CH⁶⁺ at a bond length of 0.2: a short moment bootstrap, with its complete proof

An electron moves around two fixed nuclei on the z axis: A, of charge 6, at z = −0.1, and B, of charge 1, at z = 0.1. Its distances are a from A and b from B. E is the ground-state energy. In atomic units, without the constant Coulomb energy between A and B,
  H = −∇²/2 + V, with V = −6/a − 1/b.
A large variational calculation gives a computed E, which guides the searches but is not used in the proofs. The task is to bound E from both sides without a basis set, by a proof that can be checked by hand.

Use the prolate spheroidal coordinates λ = 5(a + b) and μ = 5(a − b), and let p = λ² − μ², so that λ ≥ 1, −1 ≤ μ ≤ 1 and V = 50μ/p − 70λ/p. The lowest state is unique and has no nodes, so it is a function of λ and μ. With Δ = ∇²,
  |∇λ|² = 100(λ² − 1)/p, |∇μ|² = 100(1 − μ²)/p, ∇λ·∇μ = 0, Δλ = 200λ/p, Δμ = −200μ/p.

Let ψ be the lowest state, ⟨X⟩ the mean of X with weight |ψ|², and g = ∇ ln ψ. For any function f, ⟨f(H − E)⟩ = 0, which after integrating by parts reads
  ⟨f|g|²/2 + f(V − E) − Δf/4⟩ = 0.
For any vector field Y, integrating by parts gives
  ⟨Y·g + div Y/2⟩ = 0,
where div(h∇v) = ∇h·∇v + hΔv. Here Y and ∇f must stay bounded near the charges, have no jumps, and grow at most like a power, so that no boundary term is left. The bootstrap keeps a few of these identities, forgets that they come from a wave function, and allows any probability distribution of the configuration and of g that satisfies them. The bound is the lowest energy of any allowed distribution. An identity that this distribution already satisfies can't improve it alone. One that it violates may not either, if other distributions tie with it. To prove a bound, add the identities with multipliers, so that f and Y become sums. Completing the square in g gives
  ⟨f(V − E) − Δf/4 + div Y/2 − |Y|²/(2f)⟩ ≤ 0, provided that f ≥ 0.
So if the function in these brackets is nowhere negative with E₀ in place of E, then (E − E₀)⟨f⟩ ≥ 0, and E ≥ E₀. “Proved” means that this was verified rigorously for all configurations by Bernstein subdivision. Proved bounds are rounded outwards, the window comes from the printed bounds, and its percentage is rounded up. Limits are for ε → 0⁺, and a vanishing probability can still add to a mean that is large there. The distributions are rounded, so they meet even the kept identities only to within about 3% of their terms.

Each round scans a list of 8 simple identities for single additions, taking each f with its matching Y. It also looks for groups, by adding all the identities up to some degree and, if they gain, dropping the least useful in turn. It sets aside additions that gain too little, are numerically doubtful, or would bring more than 6 new identities or 11 in all. Of the rest it keeps the one with the largest estimate of ln(old gap/new gap)/(n + 1), even if another has a better bound. Here n is the number of identities added, and the gap is to the computed E. Any other additions shown are picked afterwards, and only if their bounds are worse and don't nearly tie. The tests on the distributions also come afterwards, and play no part in the choice.

Start with (1) and (2):
  (1) f = 1: ⟨|g|²⟩/2 + 50⟨μ/p⟩ − 70⟨λ/p⟩ − E = 0.
  (2) Y = ∇λ: ⟨∇λ·g⟩ + 100⟨λ/p⟩ = 0.
With f = 1 and Y = 1.2∇λ, E ≥ −72 is proved.
The allowed distribution with the lowest energy is about this one (computed), which no wave function has:
  probability 1 at λ = 1/ε + 1, μ = 0 (far away, in the midplane), with g = −1.2∇λ
  probability 2.4ε at λ = 1, μ = ε − 1 (at A), with g = −1.2∇λ

Round 1. Some of the candidate identities, tested on this distribution with E = −72:
  (3) Y = λ∇μ: ⟨λ∇μ·g⟩ − 100⟨λμ/p⟩ = 0.
    Here the left side is 0 + 120 ≈ 120.
  (4) Y = ∇μ: ⟨∇μ·g⟩ − 100⟨μ/p⟩ = 0.
    Here the left side is 0 + 120 ≈ 120.
Adding identities to those kept so far would give (computed):
  (3): E ≥ −38
  (4): E ≥ −24
Keep (4). The optimum is near f = 1 and Y = 0.7∇λ + 0.5∇μ.
One more round was tried, but did not end in a better proved bound. The best bound proved along the way, by Bernstein subdivision, is E ≥ −24.5, with f = 1 and Y = 0.7∇λ + 0.5∇μ.

For a short proof, settle for E₀ = −24.8. Try larger and larger scales for the multipliers, rounding them to whole numbers one at a time and optimizing the rest again. The shortest proof found has f = 10 and Y = 7∇λ + 5∇μ. Then
  Δf = 0
  div Y = 200(7λ − 5μ)/p
  |Y|² = 4900(λ² − 1)/p + 2500(1 − μ²)/p
  U = f(V − E₀) − Δf/4 + div Y/2 = 248
No term of f is negative, so it remains to show that 2fU ≥ |Y|². Multiply by D = λ² − μ², which is positive:
  2DU = 496λ² − 496μ²
  D|Y|² = −2400 + 4900λ² − 2500μ²
  N = D(2fU − |Y|²) = 2400 + 60λ² − 2460μ²
Take out factors that can't be negative in any configuration:
  N = 60(λ² − 1) + 2460(1 − μ²)
In the final forms, every term is a product of squares and of factors that are nonnegative in the allowed ranges, so N ≥ 0 everywhere, and E ≥ −24.8.

For an upper bound, try ψ = P exp(−S), with S = αλ and P a polynomial. With the parameters optimized (computed), a constant polynomial gives −19.70.
For one more term in it, 10 candidates are tried. The best, and a few of those that do clearly worse, would give:
  μ³: −20.80
  μ⁴: −19.73
  λ²μ²: −19.71
  μ: −21.98
Keep μ.

Take S = 2λ/3 and P = 2 − μ. By the variational principle E ≤ ⟨WP² + |∇P|²/2⟩/⟨P²⟩, where ⟨X⟩ is now the mean of X with weight exp(−2S). Here
  W = V + ΔS/2 − |∇S|²/2 = 10(20 − 3λ + 45μ − 20λ²)/(9p)
  P² = 4 − 4μ + μ²
  |∇P|²/2 = 50(1 − μ²)/p
The volume element is proportional to λ² − μ², with μ from −1 to 1 and λ from 1 to ∞. Every integrand is then a polynomial times exp(−kλ), and the integrals Aₙ of λⁿ exp(−kλ) obey Aₙ = A₀ + nAₙ₋₁/k. This gives ⟨1/p⟩ = 24/79, ⟨λ/p⟩ = 42/79, ⟨μ/p⟩ = 0, ⟨λ²/p⟩ = 87/79, ⟨λμ/p⟩ = 0, ⟨μ²/p⟩ = 8/79, ⟨μ⟩ = 0, ⟨λ²μ/p⟩ = 0, ⟨λμ²/p⟩ = 14/79, ⟨μ³/p⟩ = 0, ⟨μ²⟩ = 121/395 and ⟨λ²μ²/p⟩ = 29/79.
With the exact means, ⟨P²⟩ = 1701/395 and ⟨WP² + |∇P|²/2⟩ ≈ −94.599, which proves E ≤ −21.96.

Together, −24.8 ≤ E ≤ −21.96, a window of 2.84. The continuum starts at 0, so the state is bound, and the window is at most 13% of its binding energy.